Casimir inequalities for the spin-½ Heisenberg J₂–J₃ chain

Each site n ∈ ℤ has a spin Sₙ of length ½ (ħ = 1), and

H = Σₙ [−Sₙ·Sₙ₊₂ + Sₙ·Sₙ₊₃].

Bound the ground-state energy per site, e, in exact rationals by adding angular momenta.

Bounds and percentage ranges are rounded outwards (lower ends down, upper ends up). The gap and percentages come from the printed bounds.

Averaged over n, let x = ⟨Sₙ·Sₙ₊₂⟩ and y = ⟨Sₙ·Sₙ₊₃⟩, so that e = −x + y. A block here is two groups of spins, with one coupling inside each and one between them. The pairs in a group of total length A add up to [A(A + 1) − Σs(s + 1)]/2, and groups of lengths A ≥ B have a scalar product in [−B(A + 1), AB]. A block's lowest level is a linear inequality on the means, and a linear program combines these.

Single bonds give x ≤ 1/4 and y ≥ −3/4, so e ≥ −1/4 − 3/4 = −1.

Blocks of three spins:
- S₄·(S₁ + S₇) ≥ −½×(1 + 1), so y ≥ −1/2 (the last optimum had −3/4).
Then e = −x + y ≥ −1/4 − 1/2 = −3/4 = −0.75. An optimal point is x = 1/4, y = −1/2. Such blocks of four, five or six gain nothing in x and y alone.

All two-group blocks of up to six among seven consecutive spins, with 6 unknowns, stay at −3/4.

From above, take products of blocks in which two groups at full length are coupled to their least total spin. The projection theorem gives the moments, and a bond between blocks has their product. Periods of 1, 2, 3, 4 and 6 sites were searched.
- Single spins, repeated every two sites: point S₁ up and S₂ down. Then x = 1/4 and y = −1/4, so e ≤ −1/2 = −0.5.
- Pairs: nothing lower was found.
- Up to four spins: nothing lower was found.

Numerically, weighted clusters of 13 spins certify e ≥ −0.632 (6 s), and a matrix-product state of bond dimension 32 certifies e ≤ −0.607 (0.8 s). The gap between the rational bounds −3/4 and −1/2 is 0.250, about 41% of |e| ≈ 0.607. By the numerical bounds, the rational lower bound's own error is 47 to 58% of that gap.

The matrix-product state has x = 0.216 and y = −0.392 (uncertified). Its excess over −3/4 is the sum of each inequality's slack times its multiplier:

inequality | slack | multiplier | product
x ≤ 1/4 | 0.034 | 1 | 0.034
y ≥ −1/2 | 0.108 | 1 | 0.108

These products, from the rounded means, add up to 0.142.